Ground-state bootstrap of a Kerr oscillator with one- and four-photon driving

A bosonic mode a has, with no cut-off on the number of quanta,
  H = a†²a² − a†a − 3(a† + a) − 0.1(a†⁴ + a⁴) − (a†²a + a†a²).
Bound its lowest eigenvalue E₀ on both sides.

Bounds, including derived ones, are rounded outwards (lower ones down, upper ones up). Widths and growth factors come from the printed numbers, and keep two significant digits.

Means are taken in a ground state, averaged over complex conjugation, so they are real. The equation of motion is
  [a, H] = −0.4a†³ + 2a†a² − 2a†a − a² − a − 3
For y(m, n) = ⟨a†ᵐaⁿ⟩, stationarity is the recursion
  0.4n y(m + 3, n − 1) + 2(m − n) y(m + 1, n + 1) − 0.4m y(m − 1, n + 3) − (m − 2n) y(m + 1, n) − (2m − n) y(m, n + 1) + 0.6n(n − 1) y(m + 2, n − 2) + (m − n)(m + n − 2) y(m, n) − 0.6m(m − 1) y(m − 2, n + 2) + n(n + 2) y(m, n − 1) − m(m + 2) y(m − 1, n) + 0.4n(n − 2)(n − 1) y(m + 1, n − 3) − 0.4m(m − 2)(m − 1) y(m − 3, n + 1) + 0.1n(n − 3)(n − 2)(n − 1) y(m, n − 4) − 0.1m(m − 3)(m − 2)(m − 1) y(m − 4, n) = 0
Some of its first cases, as ⟨[O, H]⟩ = 0, are
  O = a: −0.4⟨a³⟩ + 2⟨a†a²⟩ − ⟨a²⟩ − 2⟨a†a⟩ − ⟨a⟩ − 3 = 0
  O = a²: 3.2⟨a†a³⟩ − 2⟨a³⟩ − 4⟨a†a²⟩ − 1.2⟨a²⟩ − 8⟨a⟩ = 0
  O = a†a²: 0.4⟨a⁵⟩ − 0.8⟨a†a⁴⟩ + 2⟨a†²a³⟩ − 3⟨a†²a²⟩ − 1.2⟨a³⟩ + ⟨a†a²⟩ + 3⟨a²⟩ − 8⟨a†a⟩ = 0
  O = a³: 6⟨a†a⁴⟩ − 1.2⟨a†²a³⟩ − 3⟨a⁴⟩ − 6⟨a†a³⟩ + 3⟨a³⟩ − 3.6⟨a†a²⟩ − 15⟨a²⟩ − 2.4⟨a⟩ = 0
No operator lowers the ground energy, so ⟨O†[H, O]⟩ ≥ 0:
  O = a: 0.4⟨a⁴⟩ − 2⟨a†²a²⟩ + 3⟨a†a²⟩ + ⟨a†a⟩ + 3⟨a⟩ ≥ 0
  O = a†: −0.4⟨a⁴⟩ + 2⟨a†²a²⟩ − 3⟨a†a²⟩ + 3⟨a†a⟩ − 7⟨a⟩ − 1 ≥ 0
  O = a†a: 1.6⟨a⁴⟩ + ⟨a†a²⟩ + 3⟨a⟩ ≥ 0
  O = a²: 0.8⟨a†a⁵⟩ − 4⟨a†³a³⟩ + 6⟨a†²a³⟩ + 1.2⟨a⁴⟩ + 8⟨a†a²⟩ ≥ 0
  O = a†²: −0.8⟨a†a⁵⟩ + 4⟨a†³a³⟩ − 6⟨a†²a³⟩ − 2.8⟨a⁴⟩ + 24⟨a†²a²⟩ − 36⟨a†a²⟩ + 24⟨a†a⟩ − 36⟨a⟩ ≥ 0

By themselves, squares O†O with O above degree 2 add nothing, since their leading terms can't cancel. They count in the rows that impose both ⟨O†O⟩ ≥ 0 and ⟨O†[H, O]⟩ ≥ 0. The table has the least and greatest ⟨H⟩ that the constraints allow, for all O up to a degree, from exactly checked semidefinite duals. The width between them is relative to 0.168, the best upper bound's gain over the best coherent state, whose energy is about −21.291.

constraints | free moments | lower | upper | width | seconds
squares only | 8 | −21.4618 | none | — | 0.009
both, degree 2 | 9 | −21.4618 | −17.209 | 25 | 0.02
both, degree 3 | 12 | −21.45902 | −21.4555 | 0.021 | 0.04
both, degree 4 | 15 | −21.45875786 | −21.4587552 | 1.6×10⁻⁵ | 0.06
both, degree 5 | 18 | −21.458757694 | −21.458757692 | 1.2×10⁻⁸ | 0.1

A trial state with 70 oscillator states gives E₀ ≤ −21.458757692. With constraints left out at degree 4, each bound's distance from the opposite end of the best interval, [−21.458757694, −21.458757692], grows by the factor in brackets:

restriction | lower | upper
O above degree 2 only annihilates | −21.4608 (×12000) | −21.400 (×24000)
O above degree 2 has at most one creation operator | −21.4607 (×12000) | −21.439 (×7900)
⟨O†[H, O]⟩ ≥ 0 only to degree 3, stationarity kept | −21.45875791 (×1.3) | −21.4587510 (×2.7)
⟨O†O⟩ only to degree 3 | −21.45890 (×850) | −21.45784 (×370)

With ⟨H⟩ at most the trial state's energy, the constraints bound other means, beside uncertified values.

mean of | certified at degree 4 | an optimum with squares only
a†a | [5.99322, 5.99323] | 5.99
a†²a² | [35.50049, 35.50050] | 35.48
a† + a | [4.88717, 4.88718] | 4.89
a†² + a² | [11.85305, 11.85306] | 11.85

The best coherent state, rounded to a = 2.4, gives E₀ ≤ −21.265. The ratio ⟨a†²a²⟩/⟨a†a⟩² is in [0.9883, 0.9884], so the number distribution is narrower than Poisson's. The variance of a + a† is in [0.9549, 0.9551], below the vacuum's 1.